Handy–Bessis bounds for a symmetric top in the potential −2 cos²θ − 3 cos⁶θ, with M = 1 and K = −1

A symmetric top, whose axis is at an angle θ to a field, has H = J² + V with V = −2 cos²θ − 3 cos⁶θ. Energies are in units of the rotational constant B, and leave out the constant (A − B)K². The angular momentum is M = 1 about the field and K = −1 about the axis, and J is not truncated. Bound the lowest level of this sector, E₀.

Bounds, including derived ones, are rounded outwards (lower ones down, upper ones up). Widths come from the printed numbers.

Let z = cos θ, with a prime for d/dz. The lowest state has no node, so μₜ = ∫zᵗ Gψ dz, with G = (1 − z), are the moments of a positive measure. For a test function Gh, (H − E)Gh = GR with
  R = (z² − 1)h″ + (4z + 2)h′ + (−3z⁶ − 2z² + 2 − E)h.
At E = E₀, ∫GRψ dz = 0. Taking h = zᵗ gives
  −3μₜ₊₆ − 2μₜ₊₂ + [(t + 1)(t + 2) − E]μₜ + 2tμₜ₋₁ − t(t − 1)μₜ₋₂ = 0
With μ₀ = 1, in terms of E, μ₁, μ₂, μ₃, μ₄ and μ₅,
  μ₆ = (2 − E − 2μ₂)/3
  μ₇ = (2 + 6μ₁ − Eμ₁ − 2μ₃)/3
  μ₈ = (−2 + 4μ₁ + 12μ₂ − Eμ₂ − 2μ₄)/3
  μ₉ = (−6μ₁ + 6μ₂ + 20μ₃ − Eμ₃ − 2μ₅)/3

Their Hankel matrix must be positive, also when weighted by 1 − z². For instance,
  μ₄μ₆ − μ₅² = (2μ₄ − Eμ₄ − 2μ₂μ₄ − 3μ₅²)/3 ≥ 0
  μ₆μ₈ − μ₇² = (−8 + 2E − 16μ₁ + 28μ₂ − 14Eμ₂ + E²μ₂ + 8μ₃ − 4μ₄ + 2Eμ₄ − 36μ₁² + 12Eμ₁² − E²μ₁² − 8μ₁μ₂ + 24μ₁μ₃ − 4Eμ₁μ₃ − 24μ₂² + 2Eμ₂² + 4μ₂μ₄ − 4μ₃²)/9 ≥ 0
Where that fails, some h has R > 0, which the integral above forbids at E₀. At E = −1,
  h = z² + 0.9
  h′ = 2z
  h″ = 2
  R = −3z⁸ − 2.7z⁶ − 2z⁴ + 11.2z² + 4z + 0.7
R is positive for −1 < z < 1. As h > 0 too, the local energy E + R/h exceeds E, and E₀ > −1 (Barta).
At E = 0.2,
  h = z⁶ − 0.7z³ + 1.5z² − 1.26z + 3.24
  h′ = 6z⁵ − 2.1z² + 3z − 1.26
  h″ = 30z⁴ − 4.2z + 3
  R = −3z¹² + 2.1z⁹ − 6.5z⁸ + 3.78z⁷ + 46.08z⁶ + 13.4z⁵ − 33z⁴ − 11.34z³ + 7.02z² + 2.892z + 0.312
R is positive for −1 < z < 1, with minimum 0.043 at z ≈ −0.729. Also h > 0, so E₀ > 0.2.
At E = 3,
  h = −1
  h′ = 0
  h″ = 0
  R = 3z⁶ + 2z² + 1
R is positive for −1 < z < 1, term by term. Here h < 0, so the local energy E + R/h is below E, and E₀ < 3.
At E = 0.29,
  h = −z⁶ + z⁵ + z³ − 2.3z² + 2.8z − 5.45
  h′ = −6z⁵ + 5z⁴ + 3z² − 4.6z + 2.8
  h″ = −30z⁴ + 20z³ + 6z − 4.6
  R = 3z¹² − 3z¹¹ − 3z⁹ + 8.9z⁸ − 10.4z⁷ − 39.36z⁶ + 27.71z⁵ + 44.6z⁴ − 5.89z³ − 10.033z² + 0.788z + 0.8805
R is positive for −1 < z < 1, with minimum 0.057 at z ≈ −0.405. Here h < 0, so the local energy E + R/h is below E, and E₀ < 0.29.
The table has the best bounds found as more moments are used, each with an exactly checked h. Diagonalization guides the search for E. The interval's width is relative to the first excitation energy in this sector, E₁ − E₀ ≈ 4.52.

moments up to | matrix size | E₀ | width | seconds
z⁶ | 4 | [−3.1, 2.1] | 1.2 | 0.04
z⁸ | 5 | [−0.8, 1.1] | 0.42 | 0.04
z¹⁰ | 6 | [0.03, 0.46] | 0.095 | 0.05
z¹² | 7 | [0.217, 0.275] | 0.013 | 0.06
z¹⁴ | 8 | [0.2422, 0.2485] | 0.0014 | 0.08
z¹⁶ | 9 | [0.24494, 0.24556] | 1.4×10⁻⁴ | 0.09
z²⁰ | 11 | [0.2452393, 0.2452429] | 8.0×10⁻⁷ | 0.1
z²⁴ | 13 | [0.24524106, 0.24524108] | 4.4×10⁻⁹ | 0.2

With moments up to z¹⁰: without the matrix weighted by 1 − z², only E₀ ≤ 0.47 is found.

Perturbation theory about the free top multiplies its lowest state by 1 + h₁ + h₂ + …, with
  h₁ = (−954z + 774z² − 120z³ + 165z⁴ − 42z⁵ + 140z⁶)/2520
Its partial sums, of the terms as rounded, compare with the best bounds on E₀ as follows.

order | energy term | sum | (sum − nearer bound)/(E₁ − E₀)
0 and 1 | 22/35 ≈ 0.62857 | 0.62857 | 0.085
2 | ≈ −0.35949 | 0.26908 | 0.0053
3 | ≈ −0.04487 | 0.22421 | −0.0047
4 | ≈ 0.01654 | 0.24075 | −9.9×10⁻⁴
5 | ≈ 0.00685 | 0.24760 | 5.2×10⁻⁴
6 | ≈ −0.00136 | 0.24624 | 2.2×10⁻⁴

Let E* be the lowest level for M = 2. With test functions (1 − z)^(3/2) (1 + z)^(1/2) h,
  R = (z² − 1)h″ + (6z + 2)h′ + (−3z⁶ − 2z² + 6 − E)h
  −3μₜ₊₆ − 2μₜ₊₂ + [(t + 2)(t + 3) − E]μₜ + 2tμₜ₋₁ − t(t − 1)μₜ₋₂ = 0
  μ₆ = (6 − E − 2μ₂)/3
  μ₇ = (2 + 12μ₁ − Eμ₁ − 2μ₃)/3
  μ₈ = (−2 + 4μ₁ + 20μ₂ − Eμ₂ − 2μ₄)/3
At E = 5,
  h = z⁴ + z² − 0.5z + 3.8
  h′ = 4z³ + 2z − 0.5
  h″ = 12z² + 2
  R = −3z¹⁰ − 3z⁸ + 1.5z⁷ − 13.4z⁶ + 35z⁴ + 9z³ − 4.6z² + 0.5z + 0.8
R is positive for −1 < z < 1, with minimum 0.12 at z ≈ −0.417. Also h > 0, so E* > 5.
At E = 5.6,
  h = −z² + z − 7
  h′ = −2z + 1
  h″ = −2
  R = 3z⁸ − 3z⁷ + 21z⁶ + 2z⁴ − 2z³ − 0.4z² + 2.4z + 1.2
R is positive for −1 < z < 1, with minimum 0.45 at z ≈ −0.393. Here h < 0, so the local energy E + R/h is below E, and E* < 5.6.
Moments up to z²⁴ put E* in [5.23408111, 5.23408113], and E* − E₀ in [4.98884003, 4.98884007].